An electron and a repulsive charge in a half disc with a Neumann wall: Temple and Lehmann bounds

In effective atomic units, H = −½∇² + 1/r acts in the 2D continuum region r < 5, 0 < φ < π, with ∂ψ/∂r = 0 at r = 5 and ψ = 0 on the flat part of the boundary. Enclose E, the lowest level with the angular factor sin φ. Levels are counted within that sector.

Bounds, including intermediate ones, are rounded outwards (lower ones down, upper ones up). Gaps and percentages come from the printed numbers.

If E < ρ ≤ E₂, the second level, then (H − E)(H − ρ) ≥ 0. That gives Temple's E ≥ ⟨H⟩ − variance/(ρ − ⟨H⟩) whenever ⟨H⟩ < ρ. Since 1/r ≥ 0.2, and the second level without it is at least 0.5684, E₂ ≥ 0.7684. Rounding down, take ρ = 0.76.

The angular factor is an eigenfunction of the angular Laplacian with eigenvalue −1. Put r = 5x and write the radial function as r f(x). On 0 < x < 1,
  Hf = [−x f″ − 3f′ + 10f]/(50x).
The measure is x³ dx, and f needs f′(1) = −f(1). The first three basis functions are
  f₁ = 2 − x,  Hf₁ = (23/50)/x − 1/5
  f₂ = 3x − 2x²,  Hf₂ = −(9/50)/x + 23/25 − (2/5)x
  f₃ = 4x² − 3x³,  Hf₃ = −16/25 + (17/10)x − (3/5)x²
i, j | ⟨fᵢ, fⱼ⟩ | ⟨fᵢ, Hfⱼ⟩ | ⟨Hfᵢ, Hfⱼ⟩
1, 1 | 11/30 | 79/600 | 817/15000
1, 2 | 67/210 | 323/3000 | 107/3000
2, 2 | 2/7 | 2029/21000 | 493/15000
1, 3 | 47/168 | 949/10500 | 157/6000
2, 3 | 43/168 | 227/2625 | 6143/210000
3, 3 | 7/30 | 137/1680 | 799/26250

Alone, f₁ has ⟨H⟩ = 79/220 ≈ 0.3591 and variance 0.01960. Subtracting 0.01960/0.4009 ≈ 0.0489 gives E ≥ 0.3102.
The 2×2 secular equation 327500ε² − 478975ε + 124516 = 0 has roots 0.33815 and 1.1244 (rounded up), so E ≤ 0.33815. Lehmann's vector, which maximizes the Temple bound, is near
  f = f₁ + 5f₂ = 2 + 14x − 10x²,
  Hf = −(11/25)/x + 22/5 − 2x,
with ⟨H⟩ = 761/2247 ≈ 0.33867 and variance 5.150e-4. Subtracting 5.150e-4/0.4213 ≈ 0.00122 gives E ≥ 0.33745.
The 3×3 secular equation 1431250ε³ − 5243500ε² + 4972635ε − 1136994 = 0 has roots 0.33801, 1.0189 and 2.3067 (rounded up), so E ≤ 0.33801. Lehmann's vector is near
  f = f₁ + 4f₂ + f₃ = 2 + 11x − 4x² − 3x³,
  Hf = −(13/50)/x + 71/25 + (1/10)x − (3/5)x²,
with ⟨H⟩ = 146707/433900 ≈ 0.338112 and variance 1.377e-4. Subtracting 1.377e-4/0.4219 ≈ 0.000326 gives E ≥ 0.337786.

More polynomials close the gap, which is given relative to Δ = E₂ − E ≈ 0.675:
functions | Ritz upper | Temple with Ritz's vector | Lehmann lower | gap/Δ | seconds
1 | 0.360 | 0.310 | 0.310 | 0.074 | 0.001
2 | 0.33815 | 0.33688 | 0.33747 | 0.0010 | 0.002
3 | 0.33801 | 0.33776 | 0.33781 | 3.0e-4 | 0.003
4 | 0.3379815 | 0.3379694 | 0.3379729 | 1.3e-5 | 0.003
6 | 0.337980855 | 0.337980839 | 0.337980843 | 1.8e-8 | 0.007

The lower bound that each floor gives, with three functions (the last is min Hψ/ψ for a polynomial with one node):
floor | ρ | Lehmann
potential's minimum | 0.7684 | 0.337814
local energy | 1.013 | 0.337943
At ρ = 0.76, raising the lower bound from 0.33781 to 0.337980843 closes 85% of the 3-function gap.

The sector's lowest level of H + g/r is concave in g, with slope ⟨1/r⟩. Local-energy bounds put it above 0.36391 at g = 0.1, above 0.31190 at g = −0.1 and below 0.33799 at g = 0. The two chords give 0.2592 ≤ ⟨1/r⟩ ≤ 0.2609.